Raising a lower bound a few Pauli strings at a time: two C–O π bonds and two lone pairs of methylglyoxal with the three bonds at C4 each 16° out of plane

Methylglyoxal (C₃H₄O₂, SMILES CC(=O)C=O, with its heavy atoms numbered from the left), with the three bonds at C4 each 16° out of plane. Bond lengths in Å: C2–O3, C4–O5 1.20. We keep 8 electrons in 6 localized RHF/6-31G* orbitals, and freeze the other 30. Filled in the mean field: 1 = sp(O5), 2 = π(C4–O5), 3 = π(C2–O3), 4 = p(O3). Empty: 5 = π*(C4–O5), 6 = π*(C2–O3).

We keep only the states in which each of the orbital pairs (2, 5) and (3, 6) holds one up and one down electron. Orbitals 1 and 4 stay full. Each electron is then a qubit, which is 0 in the first orbital of its pair and 1 in the second. Qubits 1 and 2 are the pairs' up electrons, and 3 and 4 their down electrons. Leaving out states can only raise the energy, so a lower bound for these qubits is not one for the whole active space. In Pauli strings, with rounded coefficients in millihartree and without its constant or any very small terms, H is defined as the average of this sum and its image under the exchange of qubits 1 ↔ 3 and 2 ↔ 4:
85 X1 − 425 Z1 + 108 X2 − 461 Z2 + 12 X1X2 − 4 X1Z2 − 2 Y1Y2 − 3 Z1X2 + 3 Z1Z2 + 162 X1X3 − 78 X1Z3 + 17 Z1Z3 + 6 X1X4 − 3 X1Z4 + 151 X2X4 − 104 X2Z4 + 26 Z2Z4

E₀ is the lowest eigenvalue of this H. Its energy is linear in the moments, the expectation values of Pauli strings. As H is real, we can take the state to be real, so that strings with an odd number of Y's have moment zero. We also average the state over the exchange, so that a string and its image have the same moment. Minimizing ⟨H⟩ over all values of the moments that meet a chosen set of necessary conditions is a semidefinite program, and gives a lower bound (the moment or sum-of-squares hierarchy, or bootstrap).

The conditions that we impose are:
- Box bounds: every moment is within ±1.
- The square O†O has ⟨O†O⟩ ≥ 0 for every real combination O of the operators in a chosen basis, so that their moment matrix ⟨A†B⟩ is positive semidefinite. The basis can hold 1 and any string, times i if it has an odd number of Y's. Products follow from X² = Y² = Z² = 1, XY = iZ, YZ = iX and ZX = iY. A moment enters the program when it first appears in H or in a condition, so a larger basis can bring new unknowns. So we test a candidate on the known part of its matrix, leaving out the operators whose products with it are new moments.

This H is small enough to diagonalize, so we do that first. To make a trial state, we take the main kets of the exact lowest state, and optimize and round their amplitudes. This trial state, which we don't normalize, gives an upper bound. Its kets give the qubits in order, with Z = 1 on 0 and Z = −1 on 1.
ψ = 100|0000⟩ − 19|1010⟩ − 17|0101⟩ + 3|0100⟩ + 3|0001⟩ + 3|1111⟩ + 2|1000⟩ + 2|0010⟩
Its energy is U ≈ −895.717, and its correlation energy, counted from its first ket, is 56. By the gap we mean U minus the lower bound, and by a gain or loss a rise or fall of the lower bound. We also use E₀ to judge our progress and decide when to stop.

We start with these operators in the basis:
Basis: 1
The bound is then −1650.

At each step we look for single operators or small groups that would rule out the current minimizer, and shortlist them, mainly by cheap estimates that use ψ. We try each candidate by solving again, and keep the one that raises the bound most per operator. Those that we show or work through are picked afterwards: the winner, and a sample that favours large gains and violations. Choices are made before rounding, and ties or very near ties are broken arbitrarily. Gains, losses and computed bounds follow from the rounded gaps, so a very small gain or loss shows as zero. Moments, matrix entries, weights and other diagnostics are each rounded from unrounded values, so they can disagree in the last digits, or show as zero when small. Numbers are computed in floating point unless they are called proved. Proved bounds are rounded outwards, and the windows between them come from the printed numbers, as do percentages. By the minimizer we mean the optimal moments, taken near their analytic centre if they aren't unique.

The dual solution is a certificate: it writes ⟨H⟩ as the bound plus nonnegative terms, such as weighted squares. A term's slack is its value in ψ, so the slacks add up to the gap and show where the bound, or ψ, falls short. In a tight certificate, an operator's square can therefore have a large weight only if the operator nearly annihilates ψ. A certificate's split into squares isn't unique, so squares that we quote in different places can come from different splits.

Step 1. The gap is 754. We try 22 candidates, and show 11.
Terms with most slack, taking at most one from each block: 108(1 + ⟨X2⟩) has 113; 162(1 + ⟨X1X3⟩) has 103; 151(1 + ⟨X2X4⟩) has 102.
(a) The minimizer has ⟨X1X2⟩ = −1 (0.00 in ψ; coefficient 12 in ⟨H⟩, counting every term with this moment), ⟨X1Z4⟩ = 1 (0.03 in ψ; coefficient −3 in ⟨H⟩) and ⟨X2Z4⟩ = 1 (0.07 in ψ; coefficient −104 in ⟨H⟩). For O = X1 + X2 − Z4,
⟨O†O⟩ = 3 + 2⟨X1X2⟩ − 2⟨X1Z4⟩ − 2⟨X2Z4⟩ = 3.00 − 2.00 − 2.00 − 2.00 = −3.00, against 2.8 in ψ.
Adding X1, X2 and Z4 would constrain ⟨X2⟩, ⟨X2Z4⟩, ⟨X1⟩, ⟨Z2⟩ and 2 more, whose box-bound terms have slack 113 + 97 + 88 + 26 + 15 = 339. They gain 217, though none of them helps alone.
(b) The minimizer has ⟨X2⟩ = −1 (0.05 in ψ; coefficient 108 in ⟨H⟩), ⟨Z2⟩ = 1 and ⟨X2X4⟩ = −1. For O = X2 + 0.8 X4 − 0.8 X2Z4 + 1,
⟨O†O⟩ = 3.28 + 1.6⟨X2X4⟩ − 1.6⟨Z2⟩ + 3.6⟨X2⟩ − 1.6⟨X2Z4⟩ = 3.28 − 1.60 − 1.60 − 3.60 − 1.60 = −5.12, against 1.3 in ψ.
Adding X2, X4 and X2Z4 would constrain ⟨X2⟩, ⟨X2X4⟩, ⟨X2Z4⟩ and ⟨Z2⟩, whose box-bound terms have slack 113 + 102 + 97 + 26 = 338. They gain 312, though none of them helps alone.
Gains from other candidates: X1, X1Z2 and X1X4 → 214; X1 and X1Z3 → 153; Z1 and X3 → 153; X2, Z2 and X4 → 207; X2, X3 and Z4 → 214; X2, X4 and Z4 → 207; X2, X4 and Z2X4 → 312; X2 and Z4 → 199; Z2 and X4 → 199.
We keep X2, X4 and X2Z4. To see why X2 and X2Z4 go together, note that X2|0000⟩ = X2Z4|0000⟩. So this ket of ψ is annihilated by X2 − X2Z4. Its square averages to 0.11 in ψ, against 1.0 for X2 alone. The new certificate has X2 in the square of X2Z4 − 0.94 X2 − 0.33 X4 − 0.19, with weight 245, and its cross terms with X2 supply 86 of the coefficient 108 of ⟨X2⟩ in ⟨H⟩.

In tables, O combines the new operators, and perhaps some already in the basis, so that its square has a negative average at the minimizer.

Step 2. The gap is 442. We try 50 candidates, and show 8.
Terms with most slack: 162(1 + ⟨X1X3⟩) has 103; 85(1 + ⟨X1⟩) has 88.
The off-diagonal moments that lower the minimizer's energy most, relative to ψ, are ⟨X1X3⟩ = −1 (−0.36 in ψ; coefficient 162 in ⟨H⟩), ⟨X1⟩ = −1 (0.03 in ψ; coefficient 85 in ⟨H⟩) and ⟨X2Z4⟩ = 0.85 (0.07 in ψ; coefficient −104 in ⟨H⟩).
The minimizer has ⟨Y1Y2⟩ = 1 (0.00 in ψ; coefficient −2 in ⟨H⟩) and ⟨X2Z4⟩ = 0.85 (0.07 in ψ; coefficient −104 in ⟨H⟩). For O = Y3Y4 + 0.9 X2Z4 − 1.3,
⟨O†O⟩ = 3.5 − 2.6⟨Y1Y2⟩ − 2.34⟨X2Z4⟩ = 3.50 − 2.60 − 1.99 = −1.09, against 3.3 in ψ.
Adding Y3Y4 would bring in the new moment ⟨Y1Y2X4⟩, and constrain ⟨Y1Y2⟩, whose box-bound term has slack 2. It gains 2.
Other candidates:
add | O | ⟨O†O⟩ | in ψ | gain
X1, X3, X1Z3 | X1 + 0.8 X3 − 0.8 X1Z3 + 1 | −5.1 | 1.2 | 294
iY2 | X2 + iY2 − X2Z4 | −2.6 | 1.2 | 58
X1X2 | X2 + X1X2 − X2Z4 | −2.8 | 1.1 | 11
X2X3 | X2 + X2X3 − X2Z4 | −2.8 | 1.1 | 11
Y2Y4 | X2Z4 − 0.7 X2 − 0.7 Y2Y4 | −0.46 | 0.57 | 14
iY2Z4 | X2 − X2Z4 − iY2Z4 | −2.6 | 1.2 | 58
Z2Z4 | Z2Z4 − 0.9 X2Z4 + 1.3 | −1.1 | 5.9 | 17
We keep X1, X3 and X1Z3. Note that X1|0000⟩ = X1Z3|0000⟩. So this ket of ψ is annihilated by X1 − X1Z3. Its square averages to 0.14 in ψ, against 1.0 for X1 alone. The new certificate has X1 in the square of X1Z3 − 0.98 X1 − 0.38 X3 − 0.15 + …, with weight 217, and its cross terms with X1 supply all of the coefficient 162 of ⟨X1X3⟩ in ⟨H⟩.

Step 3. The gap is 147.8. We try 50 candidates, and show 6.
Terms with most slack: 26(1 + ⟨Z2Z4⟩) has 52; the square of X2Z4 − 0.81 X2 + 0.69 X1Z3 − 0.57 X1 + … with weight 95 has 34.
Off the diagonal, the energy is lowered most by ⟨X2Z4⟩ = 0.85 (0.07 in ψ; coefficient −104 in ⟨H⟩), ⟨X1Z3⟩ = 0.86 (0.04 in ψ; coefficient −78 in ⟨H⟩) and ⟨X2X4⟩ = −0.46 (−0.33 in ψ; coefficient 151 in ⟨H⟩).
The minimizer has ⟨Z1Z2⟩ = −1 (0.88 in ψ), ⟨X1Z4⟩ = 1 (0.03 in ψ; coefficient −3 in ⟨H⟩) and ⟨X1Z3⟩ = 0.86 (0.04 in ψ; coefficient −78 in ⟨H⟩). For O = X1Z3 − Z3Z4 − 1,
⟨O†O⟩ = 3 − 2⟨X1Z4⟩ − 2⟨X1Z3⟩ + 2⟨Z1Z2⟩ = 3.00 − 2.00 − 1.72 − 2.00 = −2.72, against 4.6 in ψ.
Adding Z3Z4 would bring in the new moments ⟨Z1X4⟩, ⟨Z1Z2X3⟩ and ⟨Z1Z2X4⟩, and constrain ⟨Z1Z2⟩ and ⟨X1Z4⟩, whose box-bound terms have slack 6 + 3 = 9. It gains 4.8.
Other candidates:
add | O | ⟨O†O⟩ | in ψ | gain
iY2 | X2 + iY2 − X2Z4 | −2.6 | 1.2 | 58.4
iX2Y4 | X4 − 0.8 X1 + 0.6 iX2Y4 | −0.63 | 1.9 | 9.3
iY2Z4 | X2 − X2Z4 − iY2Z4 | −2.6 | 1.2 | 56.2
X1Z2Z4 | X1 − 0.7 X4 + 0.7 X1Z2Z4 | −0.82 | 3.4 | 5.6
iX1Y3Z4 | X1Z3 − 0.8 iX1Y3Z4 − 0.7 X1 | −0.70 | 0.78 | 3.9
We keep iY2. Note that iY2|0000⟩ = −X2|0000⟩. So this ket of ψ is annihilated by iY2 + X2. Its square averages to 0.11 in ψ, against 1.0 for iY2 alone. The new certificate has iY2 in the square of X2 + 0.64 iY2 + 0.37 X4 − 0.29 X2Z4 + …, with weight 69.

Step 4. The gap is 89.4. We try 50 candidates, and show 10.
Terms with most slack: 17(1 + ⟨Z1Z3⟩) has 34; the square of X2Z4 − 0.82 X2 + 0.81 X1Z3 − 0.67 X1 + … with weight 87 has 32.
(a) The minimizer has ⟨Z1Z3⟩ = −1 (1.00 in ψ) and ⟨Z1⟩ = 0.88. For O = X1 + iY1 − X1Z3,
⟨O†O⟩ = 3 − 4⟨Z1⟩ + 2⟨Z1Z3⟩ = 3.00 − 3.52 − 2.00 = −2.52, against 1.3 in ψ.
Adding iY1 would constrain ⟨Z1Z3⟩ and ⟨Y1Y2⟩, whose box-bound terms have slack 34 + 2 = 36. It gains 41.6.
(b) The minimizer has ⟨Z1X2⟩ = 1 (0.05 in ψ; coefficient −3 in ⟨H⟩) and ⟨Z2⟩ = 0.89. For O = X2 − 0.7 Z1 + 0.7 iY2,
⟨O†O⟩ = 1.98 − 1.4⟨Z1X2⟩ − 1.4⟨Z2⟩ = 1.98 − 1.40 − 1.25 = −0.67, against 0.60 in ψ.
Adding Z1 would bring in the new moments ⟨Z1X4⟩ and ⟨Z1X2Z4⟩, and constrain ⟨Z1X2⟩, whose box-bound term has slack 3. It gains 19.0.
Gains from other candidates: Z2 → 21.7; iY3 and Z1X3 → 44.3; iX1Y3 and iY1X3 → 12.7; iY1Z3 → 37.1; X1Z4 → 11.4; iX2Y4 → 5.5; iZ1Y2Z3 → 2.0; X2Z3Z4 → 13.1.
We keep iY1. Note that iY1|0000⟩ = −X1|0000⟩. So this ket of ψ is annihilated by iY1 + X1. Its square averages to 0.14 in ψ, against 1.0 for iY1 alone. The new certificate has iY1 in the square of X1 + 0.72 iY1 + 0.41 X3 − 0.023 iY2 + …, with weight 60, and its cross terms with iY1 supply all of the coefficient −2 of ⟨Y1Y2⟩ in ⟨H⟩.

Step 5. The gap is 47.8. We try 50 candidates, and show 10.
(a) The minimizer has ⟨X1Z2⟩ = 1 (0.03 in ψ; coefficient −4 in ⟨H⟩), ⟨X1Z4⟩ = 1 (0.03 in ψ; coefficient −3 in ⟨H⟩) and ⟨X1X3⟩ = −0.40. For O = Z4 − 0.8 X1 − 0.8 X3,
⟨O†O⟩ = 2.28 − 1.6⟨X1Z4⟩ − 1.6⟨X1Z2⟩ + 1.28⟨X1X3⟩ = 2.28 − 1.60 − 1.60 − 0.51 = −1.43, against 1.7 in ψ.
Adding Z4 would bring in the new moment ⟨Z1Z2X3⟩. It gains 24.9.
(b) The minimizer has ⟨Z1Z2⟩ = −1 (0.88 in ψ), ⟨Z1X2⟩ = 1 (0.05 in ψ; coefficient −3 in ⟨H⟩), ⟨X2Z4⟩ = 0.54 and ⟨Z2Z4⟩ = 0.83. For O = Z1Z2 − 0.9 iY2 − 0.7 X2Z4 + 0.8,
⟨O†O⟩ = 2.94 − 1.8⟨Z1X2⟩ + 1.6⟨Z1Z2⟩ − 1.26⟨Z2Z4⟩ − 1.12⟨X2Z4⟩ = 2.94 − 1.80 − 1.60 − 1.05 − 0.60 = −2.11, against 2.9 in ψ.
Adding Z1Z2 would bring in the new moments ⟨Z1Z2X3⟩ and ⟨Z1Z2X4⟩. It gains 8.9.
Gains from other candidates: Z2 → 24.8; Z3 and Z4 → 45.3; Z3, Z4 and Z3Z4 → 47.4; X1X2 → 5.7; iX1Y2 → 3.3; iZ1Y2 → 5.4; X1Z4 → 8.6; Z2Z3 → 2.8.
We keep Z4.

Step 6. The gap is 22.92. We try 50 candidates, and show 8.
Terms with most slack: the square of X1Z3 − 0.83 X1 − 0.27 X3 − 0.29 + … with weight 134 has 13; 3.0(1 + ⟨Z1Z2⟩) has 6.
add | O | ⟨O†O⟩ | in ψ | gain
iY3 | X3 + iY3 − 0.6 Z4 + 0.6 X1Z3 | −0.41 | 0.35 | 6.95
Z3 | Z3 + Z4 − 1 | −2.7 | 1.0 | 20.42
Z1X2 | X2 + iY2 − Z1X2 | −2.7 | 1.0 | 8.32
Y1Y3 | X1 − X1Z3 + 0.4 X3 + 0.4 Y1Y3 | −0.16 | 0.13 | 5.24
Z1Z4 | X2Z4 + 0.7 iY2 − 0.7 Z1Z4 | −0.82 | 0.52 | 6.84
iY3X4 | X3 + 0.8 iY3X4 − 0.4 Z4 + 0.3 X1 | −0.30 | 1.6 | 0.93
Z3Z4 | Z4 − Z3Z4 − 1 | −2.7 | 1.0 | 16.97
iX2Z3Y4 | X2Z4 + 0.7 iY2 − 0.7 iX2Z3Y4 | −0.82 | 0.52 | 2.93
We keep Z3.

Step 7. The gap is 2.497. We try 51 candidates, and show 10.
(a) The minimizer has ⟨X1Z2⟩ = 0.37 (0.03 in ψ; coefficient −4 in ⟨H⟩) and ⟨Z1Z3⟩ = 0.997. For O = X1Z3 + 0.9 iY1 − 0.3 Z2Z3,
⟨O†O⟩ = 1.9 − 1.8⟨Z1Z3⟩ − 0.6⟨X1Z2⟩ = 1.900 − 1.795 − 0.222 = −0.117, against 0.085 in ψ.
Adding Z2Z3 would bring in 4 new moments. It gains 2.021.
(b) The minimizer has ⟨Z1X4⟩ = −0.08 (0.05 in ψ; coefficient 0 in ⟨H⟩), ⟨Z2⟩ = 0.94 and ⟨Z1Z2X4⟩ = 0.06. For O = X2 + Z3 − X2Z4 − Z3Z4,
⟨O†O⟩ = 4 + 4⟨Z1X4⟩ − 4⟨Z2⟩ − 4⟨Z1Z2X4⟩ = 4.00 − 0.32 − 3.76 − 0.24 = −0.32, against 0.15 in ψ.
Adding Z3Z4 gains 2.142.
Gains from other candidates: iY4 → 1.450; iX1Y3 → 1.156; Z1Z4 → 1.952; iY2Z4 → 0.985; X3Z4 → 1.013; Z3X4 → 1.151; iY1X3Z4 → 1.020; iY2Z3X4 → 1.181.
We keep Z3Z4.

With 11 operators added, the bound is −896.072 and the gap is 0.355. We stop here, because little is left to gain in this way.

Putting every allowed operator into the basis would leave a gap of 0.217.

To see which of the first 6 choices still matter, we take each out of the final basis in turn:
operators | gain when added | loss if removed now
X2, X4, X2Z4 | 312 | 411
X1, X3, X1Z3 | 294 | 353
iY2 | 58.4 | 57.0
iY1 | 41.6 | 38.1
Z4 | 24.9 | 8.86
Z3 | 20.42 | 5.59

The sum-of-squares certificate for the conditions that we chose, rounded to rational numbers and verified in exact arithmetic, proves E₀ ≥ −896.072. These are some of its main squares:
weight | operator | slack
237 | X2 + 0.49 iY2 − 0.46 X2Z4 + 0.32 X4 + … | 0.112
224 | X1 + 0.49 iY1 − 0.44 X1Z3 + 0.36 X3 + … | 0.141
40 | X2Z4 + iY2 + 0.16 Z3Z4 − 0.14 Z3 + … | 0.053
40 | X1Z3 + iY1 + 0.13 Z3Z4 − 0.12 Z4 + … | 0.049
Note that X2|0000⟩ = −iY2|0000⟩. So this ket of ψ is annihilated by X2 + iY2. Its square averages to 0.11 in ψ, against 1.0 for X2 alone.

With the trial state, we have proved −896.072 ≤ E₀ ≤ −895.717, a window of 0.355, or 0.63% of ψ's correlation energy. Our earlier diagonalization gave E₀ ≈ −895.934, so the lower bound is off by 0.138 and the upper by 0.217.